Rydberg blockade on a 10-site fragment of the body-centred cubic lattice, at detuning Δ = 0.5

Among 10 atoms, the blockaded pairs are 1–3, 1–4, 1–5, 2–3, 2–5, 2–6, 3–7, 3–8, 4–7, 4–9, 5–7, 5–8, 5–9, 5–10, 6–8, 6–10. No such pair may be doubly excited. In units of half the Rabi frequency, H = −Σ σˣᵢ − Δk on the allowed configurations, where k counts excited atoms and Δ = 0.5. Bound the lowest energy E₀.

Bounds, including those on Hψ/ψ, ⟨k⟩ and the cliques' levels, are rounded outwards (lower ones down, upper ones up). Widths come from the printed bounds.

Keeping the blockade only inside the cliques {1,4}, {2}, {3,7}, {5,9}, {6,10}, {8} enlarges the space, which can only lower the energy. Each clique is then a superatom whose drive grows as √size, with lowest level −(0.5 + √(0.25 + 4×2))/2 > −1.687 and −(0.5 + √(0.25 + 4×1))/2 > −1.281, so E₀ ≥ −4×1.687 − 2×1.281 = −9.31.

Off-diagonal elements are ≤ 0, so E₀ ≥ min Hψ/ψ for any ψ > 0 (Barta). The N(k) configurations with k excitations leave at most F(k) atoms free to be excited. Take ψ = 0.94ᵏ. Then Hψ/ψ (last column) is lowest for an excited set that leaves the most free:
k | N | such a set | its free atoms | F | −k/0.94 − 0.5k − 0.94F ≥
0 | 1 | {} | {1…10} | 10 | −9.4
1 | 10 | {9} | {1,2,3,6,7,8,10} | 7 | −8.15
2 | 29 | {1,7} | {2,6,8,9,10} | 5 | −7.83
3 | 33 | {1,7,9} | {2,6,8,10} | 4 | −8.46
4 | 18 | {1,2,7,8} | {9,10} | 2 | −8.14
5 | 6 | {1,2,7,8,9} | {10} | 1 | −8.76
6 | 1 | {1,2,7,8,9,10} | {} | 0 | −9.39
So this ψ gives E₀ ≥ −9.40. From above, ψ = 1.4ᵏ weights the rows by N×1.96ᵏ ≈ 1, 19.6, 111, 248, 266, 174, 56.7. The unrounded weights give ⟨k⟩ ≥ 3.7179, so E₀ ≤ −(0.5 + 2/1.4)⟨k⟩ ≤ −7.17.

Now let ψ be any function of k. Barta gives E₀ ≥ −8.29 if every ratio r(k) = ψ(k+1)/ψ(k) has F(k)r(k) ≤ 8.29 − 0.5k − k/r(k−1). Rounding each down:
  r(0) = 8.29/10 → 0.829
  r(1) = (8.29 − 0.5 − 1/0.829)/7 → 0.94
  r(2) = (8.29 − 1 − 2/0.94)/5 → 1.032
  r(3) = (8.29 − 1.5 − 3/1.032)/4 → 0.97
  r(4) = (8.29 − 2 − 4/0.97)/2 → 1.083
  r(5) = (8.29 − 2.5 − 5/1.083)/1 → 1.173
and finally 8.29 − 3 − 6/1.173 ≈ 0.17 ≥ 0. This is a tridiagonal eigenproblem with squared off-diagonals (k+1)F(k) = 10, 14, 15, 16, 10, 6. Rayleigh's upper bound replaces F(k) by its mean (k+1)N(k+1)/N(k), giving 10, 2²×29/10 ≈ 11.6, 3²×33/29 ≈ 10.2, 4²×18/33 ≈ 8.73, 5²×6/18 ≈ 8.33, 6²×1/6 ≈ 6.00.

Or each excited atom brings its own factor:
atoms | neighbours | factor | true occupation ≈
9, 10 | 9: {4,5} | 1.05 | 0.60
1, 2, 7, 8 | 1: {3,4,5} | 1.05 | 0.60
4, 6 | 4: {1,7,9} | 0.6 | 0.01
3 | 3: {1,2,7,8} | 0.6 | 0.002
5 | 5: {1,2,7,8,9,10} | 0.6 | 0.0003
Of the 98 configurations, none is worse than the first of these three:
  {1,2,7,8,9,10} excited, none free: −3 − 6/1.05 ≥ −8.715
  none excited, all free: −6×1.05 − 4×0.6 ≥ −8.700
  {3,4,5,6} excited, none free: −2 − 4/0.6 ≥ −8.667
So E₀ ≥ −8.715, against −9.40 with one factor.

Barta's and Rayleigh's bounds, each optimized separately, with parameters counted after symmetry and widths relative to the 4.7276 that driving provably gains below −3:
  ψ(k), from the two tridiagonal eigenvalues (6 parameters): [−8.2832, −7.2319], 22%
  a factor per excited atom (5 parameters): [−8.7016, −7.7249], 21%
  × a function of k (10 parameters): [−8.0030, −7.7261], 5.9%
  × a factor per free atom (15 parameters): [−7.7588, −7.7275], 0.66%
  × second-neighbour pair factors (22 parameters): [−7.7355, −7.7276], 0.17%
  eigenvector (all 98 configurations): [−7.7277, −7.7276]

Eigenvectors also give E₀ ≥ −6.8726 at Δ = 0.25 and −8.6819 at 0.75. By concavity in Δ, the ground state's ⟨k⟩ lies between 4(7.7276 − 6.8726) = 3.42 and 4(8.6819 − 7.7276) = 3.8172.